Four polarized electrons on a sphere around a monopole

Four polarized electrons move on a continuous sphere of radius R = 0.5 bohr, pierced evenly by six flux quanta (all Landau levels, no Zeeman term). In units of R and ħ²/mR², and with kinetic momenta π, H = Σ½πᵢ² + ΣV over six pairs, with V = 0.5/r along the chord r. E is the lowest level with L = 2.

Bounds are rounded outwards (lower ones down, upper ones up). Gaps come from the printed numbers.

Shells l = 3, 4, 5, 6, … have energies 1.5, 5.5, 10.5, 16.5, … This symmetry first occurs in the configuration (3)⁴, and has 1, 4, 8, 3, 5, 13, 2, … multiplets at kinetic energies 6, 10, 14, 15, 18, 19, 21, … So r ≤ 2 gives E ≥ 6 + 6 × 0.25 = 7.5.

In Legendre polynomials 1/r = ΣPₖ and r = 4/3 − (4/5)P₁ − (4/21)P₂ − (4/45)P₃ − (4/77)P₄ − … By exchange symmetry and angular momentum J, that state and the first of some other symmetries have these numbers of pairs.
pair | J | ⟨1/r⟩ = ⟨P₀⟩ + ⟨P₁⟩ + … | ⟨r⟩ | L = 2 | L = 3 | L = 0 | L = 4
(3)², antisymmetric | 1 | 1 − 11/16 + 5/16 − 1/12 + 1/132 + … = 315/572 | 119/65 | 12/7 | 9/14 | 3/7 | 17/14
(3)², antisymmetric | 3 | 1 − 3/8 − 5/72 + 1/12 − 1/132 + … = 1615/2574 | 1.6397 | 5/3 | 3 | 4 | 5/3
(3)², antisymmetric | 5 | 1 + 3/16 − 25/144 − 1/12 − 17/1452 + … ≈ 0.91833 | 1.2244 | 55/21 | 33/14 | 11/7 | 131/42
For L = 2, first order is 6 + 0.5 × (0.9441 + 1.0457 + 2.4052), so E ≤ 8.198. Bazley's V ≥ Π(ΠV⁻¹Π)⁻¹Π, with Π projecting on this configuration, puts 1/⟨r⟩ for ⟨1/r⟩, giving 6 + 0.5 × (0.9364 + 1.0164 + 2.1390) ≈ 8.046. The untouched levels start at 10, so E ≥ 8.045.

Projecting V + c on all products under a kinetic cut leaves the others above cut − 6c. For example 1/(V + 3.9) ≈ 0.229 − 0.0208P₁ − 0.0170P₂ − 0.0143P₃ − … Against Rayleigh–Ritz there, relative to the Coulomb shift 2.19:
cut | multiplets | c | lower | upper | gap | time
14 | 5 | 0.9 | 8.163 | 8.195 | 1.5% | 50 ms
19 | 21 | 1.8 | 8.180 | 8.192 | 0.55% | 0.14 s
25 | 61 | 2.8 | 8.1857 | 8.1904 | 0.21% | 0.44 s
32 | 123 | 3.9 | 8.1875 | 8.1901 | 0.12% | 1.4 s
At the last cut c = 0 would give 8.1807. Altogether 8.1875 ≤ E ≤ 8.1901. In the trial state's main configurations, the projected (and trial) state has weight 0.999 (0.999) in (3)⁴, and its pairs average P₁ ≈ −0.223 (−0.223), P₂ ≈ −0.009 (−0.009) and P₃ ≈ −0.038 (−0.038).

The same method encloses those other symmetries' lowest levels.
symmetry | first in | first order | lowest level | against E
L = 3 | (3)⁴ | 6 + 0.5 × (0.3540 + 1.8823 + 2.1646) ≈ 8.200 | [8.1868, 8.1901] | order undecided
L = 0 | (3)⁴ | 6 + 0.5 × (0.2360 + 2.5097 + 1.4431) ≈ 8.094 | [8.0852, 8.0875] | 0.1000 to 0.1049 below
L = 4 | (3)⁴ | 6 + 0.5 × (0.6687 + 1.0457 + 2.8643) ≈ 8.289 | [8.2713, 8.2757] | 0.0812 to 0.0882 above